Zero-range trimers of one atom each of ⁸⁷Rb, ⁴¹K and ⁴⁰K

One atom each of ⁸⁷Rb, ⁴¹K and ⁴⁰K are at rest in the continuum, with orbital angular momentum L = 0. Units are such that ħ²/2m = 40/87, 40/41 and 1. The ⁸⁷Rb–⁴¹K, ⁸⁷Rb–⁴⁰K and ⁴¹K–⁴⁰K pairs have zero-range s-wave forces, which act only while the third particle's wave number q is below Λ = 1. The scattering length is a₁ = −20, −200, −3000, ∞, 5000, 300 or 10 for the first, with a₂ = −10 and a₃ = −10. Enclose the trimers' energies E = −B.

Bounds and ranges are rounded outwards (lower ends down, upper ends up), with λ and each entry of Schur's maximum rounded up. Percentage excesses come from the printed bounds.

Counting levels. Below the dimer threshold, the number of levels under −B equals the number of eigenvalues above 1 of the Skorniakov–Ter-Martirosian kernel K(q, q′) on 0 < q < Λ (Birman–Schwinger). With k = ħ²/2m, a pair ij and its spectator l have kinetic energy κp² + νq², where κ = kᵢ + kⱼ and ν = kₗ + kᵢkⱼ/κ, and d(q) is the pair's inverse scattering amplitude. Passing a particle k from a pair κ to a pair κ′ contributes w/(π sin φ) times the Legendre function Q₀(z) = artanh(1/z), where sin φ = k/√(κκ′) and w counts the exchanges:
⁸⁷Rb–⁴¹K has κ ≈ 1.435 and ν = 21/16, so d₁(q) = √(0.9144q² + 0.6967B) − 1/a₁;
⁸⁷Rb–⁴⁰K has κ = 127/87 and ν ≈ 1.291, so d₂(q) = √(0.8841q² + (87/127)B) − 1/a₂;
⁴¹K–⁴⁰K has κ = 81/41 and ν ≈ 0.9536, so d₃(q) = √(0.4827q² + (41/81)B) − 1/a₃;
w = 1 and sin φ ≈ 0.3176 give K₁₂ ≈ 1.002 Q₀[((127/87)q² + 1.435q′² + B)/((80/87)qq′)]/√(d₁(q) d₂(q′));
w = 1 and sin φ ≈ 0.5794 give K₁₃ ≈ 0.5494 Q₀[((81/41)q² + 1.435q′² + B)/((80/41)qq′)]/√(d₁(q) d₃(q′));
w = 1 and sin φ ≈ 0.5889 give K₂₃ ≈ 0.5406 Q₀[((81/41)q² + (127/87)q′² + B)/(2qq′)]/√(d₂(q) d₃(q′)).
K is symmetric, and its other blocks vanish. These decimals are rounded, and everything is calculated from the unrounded κ, ν and sin φ.

Scale invariance. At B = 1/a = 0 and without the cut-off, each block multiplies q^(is − 1/2) by 2w sinh(φs)/[s sin 2φ cosh(πs/2)], with q measured in units of √κ. At s = 0 these form the matrix [0, 1.0732, 1.3086; 1.0732, 0, 1.3230; 1.3086, 1.3230, 0], whose top eigenvalue is at most λ = 2.474. It falls to 1 at s₀ ∈ [1.02752, 1.02753], so when every a is infinite there is an Efimov tower, with energy ratios tending to exp(2π/s₀) ≈ 453. Since Q₀ is positive and falls as B grows, Schur's test rules out levels below −B if d(q) ≥ λq√(ν/κ) for all q < Λ. Take a₁ = −200. The worst q is Λ, so B ≤ max of κ(λΛ√(ν/κ) + 1/a)² − νΛ², that is of 6.69, 5.95 and 4.23.

Sharper tests. A trace of K² or K⁴ below 1 also excludes levels. For two-sided bounds, K is interpolated at n Gauss points on each of about 6 panels (more at shallower depths). Analyticity bounds the error in the Hilbert–Schmidt norm by a δ ∝ 3⁻ⁿ, and no eigenvalue moves by more. For the lowest level:
test | B ≥ | B ≤ | its excess over the best lower bound | time
Schur's test | – | 6.69 | 32788% | <0.01 s
tr K² < 1 | – | 0.0722 | 255% | 0.1 s
tr K⁴ < 1 | – | 0.0259 | 27% | 0.1 s
n = 7, δ ≈ 0.12 | 0.0036 | 0.057 | 180% | 0.2 s
n = 10, δ ≈ 0.0044 | 0.0194 | 0.0213 | 4.7% | 0.2 s
n = 14, δ ≈ 5.4×10⁻⁵ | 0.02033 | 0.02036 | 0.090% | 0.3 s
n = 19, δ ≈ 2.2×10⁻⁷ | 0.02034163 | 0.02034182 | 0.00093% | 0.4 s
At that level K's largest eigenvalues in size are about 1.000, −0.552, −0.449, 0.248 and −0.141; all but the 1 are slack in the traces. The leading eigenvector is 34% ⁸⁷Rb–⁴¹K, 31% ⁸⁷Rb–⁴⁰K and 35% ⁴¹K–⁴⁰K. As the depth below threshold shrinks, the three highest eigenvalues rise (uncertified; the trace runs over all, unrounded):
depth | first | second | third | tr K²
2 | 0.1365 | 0.00242 | 5.5×10⁻⁵ | 0.02808
0.2 | 0.5916 | 0.0669 | 0.00823 | 0.5339
0.02 | 1.002 | 0.2498 | 0.0622 | 1.613
0.002 | 1.182 | 0.4200 | 0.1485 | 2.411
0.0002 | 1.231 | 0.5056 | 0.2166 | 2.769
2×10⁻⁶ | 1.241 | 0.5349 | 0.2557 | 2.908
2×10⁻⁸ | 1.241 | 0.5354 | 0.2570 | 2.914

The spectrum, with n = 19 (14 for the last column) and up to five levels. Depths are measured from the threshold.
a₁ | threshold B | depths of the levels | any other is shallower than
−20 | 0 | [0.01361, 0.01362] | 1×10⁻⁹
−200 | 0 | [0.02034, 0.02035] | 1×10⁻⁹
−3000 | 0 | [0.02113, 0.02114] | 1×10⁻⁹
∞ | 0 | [0.02118, 0.02119] | 1×10⁻⁹
5000 | 5.742×10⁻⁸ | [0.02122, 0.02123] | 1×10⁻⁹
300 | 1.595×10⁻⁵ | [0.02175, 0.02176] | 2×10⁻⁹
10 | 0.01435 | [0.02905, 0.02906] | 1×10⁻⁶
At a₁ = −20, −200 and −3000 the trimer is Borromean, as no pair binds.